Young-diagram inequalities for an SU(4) strip with two sites, two hexagons and one octagon per cell

For each n ∈ ℤ, the sites aₙ and bₙ have four states (colours), P swaps two sites, and

H = Σₙ [2 [P(aₙ, bₙ) + P(bₙ, aₙ₊₂)] + P(aₙ, bₙ₊₁)].

Bound the ground-state energy per cell, e, in exact rationals.

Bounds are rounded outwards (lower ones down, upper ones up), but values after ≈ are rounded to the nearest. The gap and percentages come from the printed bounds.

Averaged over n, let x = ⟨P(aₙ, bₙ)⟩, y = ⟨P(aₙ, bₙ₊₁)⟩ and z = ⟨P(bₙ, aₙ₊₂)⟩, so that e = 2x + y + 2z. A block here is two groups of sites, with one coupling inside each and one between them. The sum P(A) of all swaps in a group equals Σ(column − row) over the boxes of its Young diagram, which has at most four rows and is written by row lengths. The swaps across are P(A; B) = P(A ∪ B) − P(A) − P(B), and α⊗β → γ gives the diagrams of A, B and A ∪ B. A block's lowest level, averaged over its images under the lattice's symmetries, is a linear inequality on the means, and a linear program combines these.

Single bonds give x ≥ −1, y ≥ −1 and z ≥ −1, so e ≥ −2 − 1 − 2 = −5. Such blocks of three, four, five or six gain nothing in x, y and z alone.

Bring in the uncoupled p = ⟨P(aₙ, aₙ₊₁) + P(bₙ, bₙ₊₁)⟩/2, which must cancel in the end:
- 2P(b₁, b₂; a₁) − P(b₁, b₂) is least for [11]⊗[1] → [111], at 2(−3 + 1) − (−1) = −3, tied with [2]⊗[1] → [21], so 2x + 2y − p ≥ −3.
- P(b₁, a₂, b₃, a₄; b₂, a₃) is least for [211]⊗[2] → [2211], at −5 + 2 − 1 = −4, tied with [22]⊗[11] → [2211], [22]⊗[2] → [222] and [31]⊗[11] → [3111], so x + z + 2p ≥ −2.
Then e = (3/4)x + (1/2)(2x + 2y − p) + (1/4)(x + z + 2p) + (7/4)z ≥ −3/4 − 3/2 − 1/2 − 7/4 = −9/2 = −4.5. An optimal point is x = −1, y = −1/2, z = −1, p = 0.

Bring in the uncoupled q = ⟨P(aₙ, aₙ₊₂) + P(bₙ, bₙ₊₂)⟩/2, which must cancel in the end:
- P(b₁, a₂, b₂, a₃; a₁, b₃) is least for [211]⊗[2] → [2211], at −5 + 2 − 1 = −4, tied with [22]⊗[11] → [2211], [22]⊗[2] → [222] and [31]⊗[11] → [3111], so x + y + p + q ≥ −2.
- 2P(a₁, a₃; b₁) − P(a₁, a₃) is least for [11]⊗[1] → [111], at 2(−3 + 1) − (−1) = −3, tied with [2]⊗[1] → [21], so 2x + 2z − q ≥ −3.
Then e = (1/3)x + (1/3)(2x + 2y − p) + (1/3)(x + y + p + q) + (1/3)(2x + 2z − q) + (4/3)z ≥ −1/3 − 1 − 2/3 − 1 − 4/3 = −13/3 ≈ −4.3333. An optimal point is x = −1, y = −1/3, z = −1, p = 1/3, q = −1.

All two-group blocks of up to six among seven consecutive sites (ordered a₁, b₁, a₂, …), with 9 unknowns, give e ≥ −183/43 ≈ −4.2558 from 8 inequalities, a separate certificate that is not printed. The uncoupled p and q were picked with hindsight, by trying subsets of the means in this program's certificate.

From above, take products of antisymmetrized blocks. A swap is −1 inside one, and between blocks its mean is the chance of equal colours. Periods of 1, 2, 3 and 4 cells were searched.
- Single sites, repeated every cell: give colour 1 to a₁ and colour 2 to b₁. Then x = 0, y = 0 and z = 0, so e ≤ 0.
- Pairs, repeated every four cells: antisymmetrize b₁a₃ in colours {1, 2}, a₂b₂ in colours {1, 2}, b₃a₅ in colours {3, 4} and a₄b₄ in colours {3, 4}. Then x = (2×0 − 2×1)/4 = −1/2, y = 0 and z = (−2×1 + 2×0)/4 = −1/2, so e ≤ −2.
- Up to four sites, repeated every four cells: antisymmetrize a₁b₁a₃b₃ in a singlet and a₂b₂a₄b₄ in a singlet. Then x = −1, y = 1/4 and z = (−2×1 + 2×1/4)/4 = −3/8, so e ≤ −5/2 = −2.5.

Numerically, weighted clusters of 8 sites certify e ≥ −3.985 (0.9 s), and a matrix-product state of bond dimension 32 certifies e ≤ −3.021 (11 s). The gap between the rational bounds −183/43 (from all two-group blocks) and −5/2 is 1.76, about 41% of the best upper bound's depth below the infinite-temperature energy of 1.25.

The matrix-product state has x = −0.786, y = −0.047, z = −0.701, p = 0.202 and q = −0.205 (uncertified).